Saturation field of competing exchange on a 1/6-depleted kagome lattice, J = (0.4, 1, 1, −2)

Spins 1/2 sit on an infinite kagome lattice with 1/6 of its sites removed. Its 2D cell has five sites (A, B, C1, C2, D), and B(1,0) is B shifted by (1,0) cells. Each cell's eight bonds form four symmetry classes:
class 1, J₁ = 0.4: A–C1, A–C2 (making three-site paths)
class 2, J₂ = 1: A–B, A–B(1,0) (making chains)
class 3, J₃ = 1: B–C1, B–C2(−1,0) (making three-site paths)
class 4, J₄ = −2: C1–D(0,−1), C2–D (making three-site paths)
H = Σ J Sᵢ·Sⱼ − h Σ Sᶻᵢ counts each bond once, with ħ = 1. Bound h*, the least h at which the fully polarized state is a ground state.

Bounds are rounded outwards (lower ones down, upper ones up). Gaps come from the printed bounds.

Let p₁, p₂, p₃, p₄ average the singlet projector Π = 1/4 − S·S by class, and n average ν = 1/2 − Sᶻ. A cell's energy exceeds the polarized state's by −0.8 p₁ − 2p₂ − 2p₃ + 4p₄ + 5hn. Since 0 ≤ Πᵢⱼ ≤ νᵢ + νⱼ, and the antiferromagnetic couplings sum to 2.8 at A, 4 at B, 1.4 at C1 and 0 at D, h* ≤ 4.

Give a magnon, or one flipped spin, the amplitudes u = −8, 12, −2, −2, −1 on A, B, C1, C2, D in every cell. A bond's Π is then (Δu)²/2, and by class Σ(Δu)² is 2 × 6² = 72, 2 × 20² = 800, 2 × 14² = 392 and 2 × 1² = 2. So h* ≥ (0.4 × 72 + 800 + 392 − 2 × 2)/(2 × 217) = 3042/1085 > 2.803.

This optimized state lies below the polarized one for h under its entry, by interval arithmetic.
state | h* ≥
one magnon, with Bloch phases (0°, 0°) per cell | 2.807
A search for compact bound states of two, three or four magnons found none that beats one magnon.

Spread the coefficients of −0.8 p₁ − 2p₂ − 2p₃ + 4p₄ + 5hn over a cluster to make an operator W, perhaps with added terms whose weights cancel over equivalent places. If W ≥ 0, then summing its symmetry copies shows that no state lies below the polarized one, so h* ≤ h. Here is one of 12 clusters tried with tuned weights, the best trade-off of bound and simplicity in its size range:
I, a class-1 bond with three of its four neighbours: A, C1, B(1,0), C2, D(0,−1)
The table has the best h at which a search by Newton's method certified each, to 0.001, with the number of free weights in brackets.
cluster | sites | equal weights | tuned weights | added pair terms | added three-site terms | gap relative to 2.807 | seconds
I | 5 | 3.039 | 2.808 (2) | 2.808 (4) | 2.808 (5) | 0.036% | 0.5

At h = 2.81, number the sites of I from 1 to 5 and share out these weights evenly:
Π, class 1, total −0.8: 1.4 over 1–2; −2.2 over 1–4
Π, class 2, total −2: −2 over 1–3
Π, class 3, total −2: −2 over 3–4
Π, class 4, total 4: 4 over 2–5
ν, A sites, total 2.81: 2.81 over 1
ν, B sites, total 2.81: 2.81 over 3
ν, C sites, total 5.62: 1.52 over 2; 4.1 over 4
ν, D sites, total 2.81: 2.81 over 5
With 1 to 5 flipped spins, W's lowest levels are 0.0022, 2.0, 4.3, 7.2, 14. Interval Cholesky factorization proves W ≥ 0.0022 outside the polarized state, where it vanishes, so h* ≤ 2.81. The table's 2.808 comes from a separate certificate at that h, with the weights tuned to seven decimals.

The best upper bound is the table's entry for I with tuned weights, whose certificate isn't printed. So 2.807 ≤ h* ≤ 2.808. The two sides are only 0.001 apart.